Ten impenetrable particles of unequal masses

Point particles of masses 2, 2, 1, 2, 1, 2, 2, 2, 4 and 4 keep that order in a hard box of length 1. H = −Σ(1/mᵢ)∂ᵢ², and ψ vanishes at every contact, so this is a billiard in a 10-simplex. Bound its ground energy E, in units of π².

Bounds are rounded outwards (lower ones down, upper ones up). Percentages come from the printed bounds.

Equal masses m are free fermions with E = 385/m, and adding mass lowers E, so 385/4 ≤ E ≤ 385.

Let s₀, …, s₁₀ be the gaps. Their product φ is positive, and its local energy Hφ/φ, whose minimum is a lower bound (Barta), is 1/(s₀s₁) + 1/(s₁s₂) + 2/(s₂s₃) + 1/(s₃s₄) + 2/(s₄s₅) + 1/(s₅s₆) + 1/(s₆s₇) + 1/(s₇s₈) + 1/(2s₈s₉) + 1/(2s₉s₁₀). Apply AM–GM with the weights (7, 4, 8, 4, 8, 5, 5, 6, 3, 6)/56. The resulting monomial is least at s = (7, 11, 12, 12, 12, 13, 10, 11, 9, 9, 6)/112, so π²E ≥ 8×56³/(6⁶·7⁷·8²⁴·9¹⁸·10²⁰·11²²·12⁴⁵·13¹³·14⁷·24⁶)^(1/56), or E ≥ 122.2.

Dropping the kinetic energy of every (k + 1)-th particle turns it into a wall that may stand anywhere. A block between walls costs e/length², and by Hölder the blocks together cost at least (Σ∛e)³. Unequal blocks are triangles and tetrahedra, certified by finite elements. Their e and all cube roots are rounded down.

k | frozen particles | blocks' masses and e | cost
1 | 1, 3, 5, 7, 9 | (2) 1/2; (2) 1/2; (2) 1/2; (2) 1/2; (4) 1/4 | (0.793 + 0.793 + 0.793 + 0.793 + 0.629)³ ≥ 54.91
1 | 2, 4, 6, 8, 10 | (2) 1/2; (1) 1; (1) 1; (2) 1/2; (4) 1/4 | (0.793 + 1 + 1 + 0.793 + 0.629)³ ≥ 74.88
2 | 1, 4, 7, 10 | (2, 1) 3.643; (1, 2) 3.643; (2, 4) 1.821 | (1.538 + 1.538 + 1.221)³ ≥ 79.34
2 | 2, 5, 8 | (2) 1/2; (1, 2) 3.643; (2, 2) 5/2; (4, 4) 5/4 | (0.793 + 1.538 + 1.357 + 1.077)³ ≥ 108.1
2 | 3, 6, 9 | (2, 2) 5/2; (2, 1) 3.643; (2, 2) 5/2; (4) 1/4 | (1.357 + 1.538 + 1.357 + 0.629)³ ≥ 116.2
3 | 1, 5, 9 | (2, 1, 2) 8.892; (2, 2, 2) 7; (4) 1/4 | (2.071 + 1.912 + 0.629)³ ≥ 98.09
3 | 2, 6, 10 | (2) 1/2; (1, 2, 1) 11.72; (2, 2, 4) 5.629 | (0.793 + 2.271 + 1.778)³ ≥ 113.5
3 | 3, 7 | (2, 2) 5/2; (2, 1, 2) 8.892; (2, 4, 4) 4.581 | (1.357 + 2.071 + 1.660)³ ≥ 131.7
3 | 4, 8 | (2, 2, 1) 9.163; (1, 2, 2) 9.163; (4, 4) 5/4 | (2.092 + 2.092 + 1.077)³ ≥ 145.6

Each particle moves in k of its k + 1 rows, so E ≥ 54.91 + 74.88 ≥ 129.7, E ≥ (79.34 + 108.1 + 116.2)/2 ≥ 151.8 and E ≥ (98.09 + 113.5 + 131.7 + 145.6)/3 ≥ 162.9. From above, try Πsᵃ, with a power a for each gap.

gap | adjacent Σ1/m | a | Σ(1/m)/(2a − 1) | mean s
s₀ | 1/2 | 5/4 | 1/3 | 3.5/44 = 0.080
s₁ | 1/2 + 1/2 = 1 | 3/2 | 1/2 | 4/44 = 0.091
s₂ | 1/2 + 1 = 3/2 | 7/4 | 3/5 | 4.5/44 = 0.102
s₃ | 1 + 1/2 = 3/2 | 7/4 | 3/5 | 4.5/44 = 0.102
s₄ | 1/2 + 1 = 3/2 | 7/4 | 3/5 | 4.5/44 = 0.102
s₅ | 1 + 1/2 = 3/2 | 7/4 | 3/5 | 4.5/44 = 0.102
s₆ | 1/2 + 1/2 = 1 | 3/2 | 1/2 | 4/44 = 0.091
s₇ | 1/2 + 1/2 = 1 | 3/2 | 1/2 | 4/44 = 0.091
s₈ | 1/2 + 1/4 = 3/4 | 3/2 | 3/8 | 4/44 = 0.091
s₉ | 1/4 + 1/4 = 1/2 | 5/4 | 1/3 | 3.5/44 = 0.080
s₁₀ | 1/4 | 1 | 1/4 | 3/44 = 0.068

With Σ(2a + 1) = 44 and the fourth column's sum, Dirichlet's integral gives π²E ≤ 43×42×(623/120)/4. A polynomial factor improves on it:

degree | terms | E ≤ | excess over 162.9 | time
0 | 1 | 237.6 | 46% | 7 ms
1 | 11 | 234.3 | 44% | 8 ms
2 | 66 | 218.9 | 34% | 20 ms
3 | 286 | 213.2 | 31% | 0.2 s

So 162.9 ≤ E ≤ 213.2, where the lower bound is that of k = 3. The last trial state has the mean gaps (0.074, 0.093, 0.107, 0.107, 0.107, 0.107, 0.093, 0.093, 0.085, 0.074, 0.060).